Onsager's bound for 56 line charges in a round harmonic trap

56 classical line charges (or point vortices) move in a plane: 25 of kind A (charge q = 1, stiffness s = 1), 25 of kind B (charge q = 1, stiffness s = 2) and 6 of kind C (charge q = 1, stiffness s = 6). A pair at distance r has the energy −qq′ ln r, and the trap gives each particle qsρ²/2, where ρ is its distance from the centre. A charge 10 of the same sign is fixed at the centre. Enclose the lowest energy E₀.

Bounds are rounded outwards (lower ones down, upper ones up). Percentage gaps come from the printed bounds.

Onsager's idea is to smear each charge over a disc of radius a. By Newton's theorem that can only lower the repulsions, and it adds the self-energy q²(1/8 − ½ ln a). The result is a charged fluid, whose energy is convex in its density, so it can't lie below the fluid's equilibrium.

The fluid. A layer that encloses the charge y balances at ρ² = y/s, and adds (y/2)(1 − ln(y/s)) per unit charge, whose integral is y²(3/8 − ¼ ln(y/s)). Stiffer kinds lie inside, with empty gaps between them.
kind | y | ρ | energy
C | 10 to 16 | 1.291 to 1.633 | 8.50
B | 16 to 41 | 2.828 to 4.528 | −601.87
A | 41 to 66 | 6.403 to 8.124 | −1998.78
The total is −2592.15.

Smearing also raises a particle's trap energy by (1/4)qsa². The two costs are least at a² = q/s, when the disc has the fluid's density, and then total q²(3/8 − ½ ln a). The table uses the unrounded a.
kind | a | cost each | cost in all
A | 1 | 0.375 | 9.38
B | 0.7071 | 0.54829 | 13.71
C | 0.4082 | 0.82294 | 4.94
Subtracting 28.03 gives E₀ ≥ −2620.18.

The best of 300 numerical descents gives −2620.18 ≤ E₀ ≤ −2618.34. Its particles lie at these ρ:
kind | fluid | crystal | 2a | median distance to the nearest particle of any kind
A | 6.40–8.12 | 25 at 7.28 | 2.00 | 1.82
B | 2.83–4.53 | 12 at 3.28–3.44, 13 at 3.96–4.08 | 1.41 | 1.16
C | 1.29–1.63 | 6 at 1.44–1.45 | 0.82 | 1.44

Overlapping discs account for 4.6% of the gap (uncertified, from unrounded values): 25 AA pairs within 2.00, the closest at 1.82 (0.3%) and 25 BB pairs within 1.41, the closest at 1.08 (4.3%). The rest is the smeared crystal's energy above the fluid's. Relative to Σq² = 56, the gap is 3.3%. Other shapes, each at its best size, do no better:
smearing | lower bound | gap
hollow rings | −2622.89 | 8.1%
Gaussian clouds | −2621.26 | 5.2%
discs of one radius, 0.71 | −2622.74 | 7.9%